Partition function of an Ising spin glass on a 4×4 patch of the triangular lattice

Spins σ = ±1 on sites a to p have H = −ΣJσσ′ over 33 bonds.
J = 1: ab, ae, af, bc, bf, bg, ch, dh, ei, ej, fg, fj, fk, gk, gl, ij, in, jk, jn, jo, kl, ko, kp, mn, op
J = −1: cd, cg, ef, gh, hl, im, lp, no
Bound ln Z at kT = 1.

Bounds are rounded outwards (lower ones down, upper ones up), and the gaps between them come from the printed numbers.

As a trial state, keep only the tree af, bf, cd, cg, ei, fk, gh, gk, gl, ij, jk, jn, ko, mn, op. Correlations multiply along it, with t = tanh(1) = 0.7616, so the other bonds' J⟨σσ⟩ are: ab via f, t²; ae via fkji, t⁵; bc via fkg, −t⁴; bg via fk, t³; ch via g, t²; dh via cg, −t³; ef via ijk, −t⁴; ej via i, t²; fg via k, t²; fj via k, t²; hl via g, t²; im via jn, −t³; in via j, t²; jo via k, t²; kl via g, t²; kp via o, t²; lp via gko, −t⁴; no via jk, −t³. Gibbs–Bogoliubov adds (10t² − 2t³ − 3t⁴ + t⁵)/T to 16 ln 2 + 15 ln cosh(1), so ln Z ≥ 21.760. Retuning the tree's correlations gives 23.698, with mn moving most, to 0.34.

If a random tree contains each bond with probability ρ, then H is the mean of tree models with couplings J/ρ, and convexity bounds ln Z from above. With the three trees
ae, bf, cd, dh, ei, fg, fj, gh, gl, ij, jo, kl, lp, mn, no
af, bf, bg, cd, cg, ej, gk, gl, hl, im, in, jk, ko, no, op
ab, af, bc, cg, ch, dh, ef, ei, fk, hl, ij, im, jn, kp, op
equally likely, ln Z ≤ 16 ln 2 + 7 ln cosh(3) + 8 ln cosh(3/2) ≤ 34.100. Over all 14,899,040 spanning trees, ρ is the effective resistance: it runs from 47/130 on fk to about 0.61 on cd. The unrounded values give 33.927.

Any n sites can hold Σρ ≤ n − 1, and within that limit the best ρ evens out |J|/ρ. Taking the densest part each time, and then contracting it, gives the bonds among a, b, c, e, f, g, h, i, j, k, l, n, o, p, with Σ|J| = 29 for 13 tree bonds; then cd, dh, im, mn, with Σ|J| = 4 for two tree bonds. So ln Z ≤ 16 ln 2 + 13 ln cosh(29/13) + 2 ln cosh(2) ≤ 33.879, whatever the signs.

Splitting Z by the relative signs of some spins merges them into one, which feels the sum of their fields. Each line bounds one branch's ln Z with its own best ρ, after any constant ΣJσσ′/T among the merged spins.
e = f: field 2a + b + g + i + 2j + k; −1 + 15 ln 2 + 12 ln cosh(7/3) + 2 ln cosh(2) ≤ 31.842
e = −f: field −b − g + i − k; 1 + 15 ln 2 + 11 ln cosh(23/11) + 2 ln cosh(2) + ln cosh(1) ≤ 30.024
e = f = c: field 2a + 2b − d + h + i + 2j + k; −1 + 14 ln 2 + 2 ln cosh(5/2) + 9 ln cosh(7/3) + 2 ln cosh(2) ≤ 29.8272
e = f = −c: field 2a + d + 2g − h + i + 2j + k; −1 + 14 ln 2 + 9 ln cosh(22/9) + 4 ln cosh(2) ≤ 29.8333
e = −f = c: field −d − 2g + h + i − k; 1 + 14 ln 2 + 4 ln cosh(9/4) + 5 ln cosh(11/5) + 2 ln cosh(2) + 2 ln cosh(1) ≤ 28.0886
e = −f = −c: field −2b + d − h + i − k; 1 + 14 ln 2 + 10 ln cosh(21/10) + 2 ln cosh(2) + ln cosh(1) ≤ 28.0053
e = f = c = d: field 2a + 2b + 2h + i + 2j + k; −2 + 13 ln 2 + 2 ln cosh(5/2) + 9 ln cosh(22/9) + ln cosh(2) ≤ 27.793
e = f = c = −d: field 2a + 2b + i + 2j + k; 13 ln 2 + 2 ln cosh(5/2) + 8 ln cosh(9/4) + 2 ln cosh(2) ≤ 27.832
e = f = −c = d: field 2a + 2g + i + 2j + k; 13 ln 2 + 8 ln cosh(19/8) + 4 ln cosh(2) ≤ 27.835
e = f = −c = −d: field 2a + 2g − 2h + i + 2j + k; −2 + 13 ln 2 + 5 ln cosh(13/5) + 4 ln cosh(5/2) + 3 ln cosh(2) ≤ 27.802
e = −f = c = d: field −2g + 2h + i − k; 13 ln 2 + 4 ln cosh(5/2) + 5 ln cosh(11/5) + ln cosh(2) + 2 ln cosh(1) ≤ 26.054
e = −f = c = −d: field −2g + i − k; 2 + 13 ln 2 + 8 ln cosh(17/8) + 2 ln cosh(2) + 2 ln cosh(1) ≤ 26.097
e = −f = −c = d: field −2b + i − k; 2 + 13 ln 2 + 11 ln cosh(2) + ln cosh(1) ≤ 26.020
e = −f = −c = −d: field −2b − 2h + i − k; 13 ln 2 + 10 ln cosh(11/5) + ln cosh(2) + ln cosh(1) ≤ 25.961
The table sums Z over these branches and those of further splits, giving each its own retuned tree for the lower bound. The spins are picked greedily for the upper bound, in an untimed search. Gaps are relative to ln Z − 16 ln 2, which by enumeration is 13.182.
spins merged | ln Z ≥ | ln Z ≤ | gap | time
ef | 23.715 | 31.993 | 63% | 0.2 s
efc | 23.925 | 30.679 | 51% | 0.3 s
efcd | 23.939 | 29.358 | 41% | 0.5 s
efcdg | 23.966 | 29.113 | 39% | 0.9 s
efcdgp | 24.008 | 27.852 | 29% | 2 s
efcdgpj | 24.025 | 27.216 | 24% | 3 s
efcdgpjo | 24.051 | 25.431 | 10% | 4 s

Of 18 rings of 3 bonds, aef, bcg, cdh, efj, imn, jno and klp are frustrated; of 21 rings of 4 bonds, 11 are frustrated. Enumeration gives the levels −21 (×18), −19 (×30), −17 (×168), −15 (×340), … and ln Z = 24.272. Bethe's choice ρ = 1 gives 25.405. At other temperatures, without branching, ln Z is bounded as follows.
T | tree ≥ | exact | reweighted ≤
4 | 11.77 | 12.16 | 13.26
2 | 14.60 | 15.19 | 18.78
1/2 | 44.15 | 44.92 | 66.70
1/4 | 86.08 | 86.89 | 132.70